Two bosons on a ring with a barrier

Two bosons (ħ = m = 1) move in the continuum on a ring of circumference 8, with −4 ≤ x ≤ 4, in the potential v(x) = χ[−0.25, 0.25], where χ is 1 on its interval and 0 elsewhere. They have the Gaussian repulsion w(r) = exp(−r²) along the chord r = (8/π)|sin(πΔx/8)|. E is the lowest level without flux. What does a flux Φ of half a quantum do?

Bounds, including those on w and one-particle levels, are rounded outwards (lower ones down, upper ones up). Tabulated gaps come from the printed numbers.

The lowest one-particle levels are:
Φ | orbital | free wavenumber | energy to first order in v | certified at least
0 | 1 | 0 | 0 + 0.0625 | 0.0379
0 | 2, 3 | ±(1/4)π | 0.3084 + 0.0625 ± 0.0609 | 0.3099, 0.4208
0 | 4, 5 | ±(1/2)π | 1.2337 + 0.0625 ± 0.0563 | 1.2396, 1.3553
½ | 1, 2 | ±(1/8)π | 0.0771 + 0.0625 ± 0.0621 | 0.0774, 0.1684
Dropping w gives E ≥ 2 × 0.0379 = 0.0758, and w ≥ w(8/π) ≥ 0.001 raises that to 0.0768.

A preliminary trial state gives E ≤ 0.23. Bazley's inequality w ≥ P[P(w + c)⁻¹P]⁻¹P − c holds for any projection P and shift c > 0. If P keeps the orbital products with energy under the cutoff 0.23 + c, all others stay at or above 0.23, and a finite matrix gives the bound. For the orbitals (1,1) alone, ⟨w⟩ ≈ 0.259 would become 1/3.277 − 0.2 ≈ 0.105 at c = 0.2. The cutoff 0.43 keeps (1,1) and (1,2), where 1/(w + 0.2) ≈ [[3.277, 0], [0, 2.302]]. From unrounded entries and orbital energies, H becomes [[0.181, 0], [0, 0.582]], which gives 0.181. The final trial state's main configurations in the first eight orbitals have these uncertified weights.
orbitals | energy | in that matrix's lowest state | in the final trial state
(1,1) | 2 × 0.0379 = 0.0758 | 1.0000 | 0.8808
(2,2) | 2 × 0.3099 = 0.6198 | left out | 0.0695
(1,3) | 0.0379 + 0.4208 = 0.4587 | left out | 0.0247
(3,3) | 2 × 0.4208 = 0.8416 | left out | 0.0237
(4,4) | 2 × 1.2396 = 2.4792 | left out | 0.0005
(5,5) | 2 × 1.3553 = 2.7106 | left out | 0.0004
(2,4) | 0.3099 + 1.2396 = 1.5495 | left out | 0.0003
all others | – | under 0.0005 | 0.0001

Rayleigh–Ritz gives upper bounds, and gaps are relative to w's effect, 0.154.
c | cutoff | states | lower | upper | gap | time
0.2 | 0.43 | 2 | 0.18 | 0.34 | 104% | 20 ms
1 | 1.23 | 6 | 0.2266 | 0.2327 | 4.0% | 20 ms
3 | 3.23 | 20 | 0.22961 | 0.22985 | 0.16% | 20 ms
10 | 10.23 | 55 | 0.2297052 | 0.2297143 | 0.0059% | 20 ms
So 0.2297052 ≤ E ≤ 0.2297143. Even without w, the enclosures of the orbital energies would leave a gap of 6.3×10⁻⁶. The trial state has ⟨w⟩ ≈ 0.0854 and largest natural occupations 1.804, 0.140, 0.055, 0.001.

The same method encloses the other state.
state | bound without w | main orbitals and weight | lower | upper | minus E
lowest level at Φ = ½ | 0.1548 | (1,1), 69% | 0.3335597 | 0.3335634 | [0.1038454, 0.1038582]
The flux raises the ground state by between 0.1038454 and 0.1038582.

Other repulsions give:
w | ground state at Φ = 0 | at Φ = ½ | shift
0.1 exp(−r²) | [0.10040, 0.10041] | [0.18605, 0.18607] | [0.08564, 0.08567]
0.25 exp(−r²) | [0.13215, 0.13217] | [0.22572, 0.22573] | [0.09355, 0.09358]
0.5 exp(−r²) | [0.17405, 0.17407] | [0.27512, 0.27513] | [0.10105, 0.10108]
1.5 exp(−r²) | [0.26443, 0.26445] | [0.36677, 0.36678] | [0.10232, 0.10235]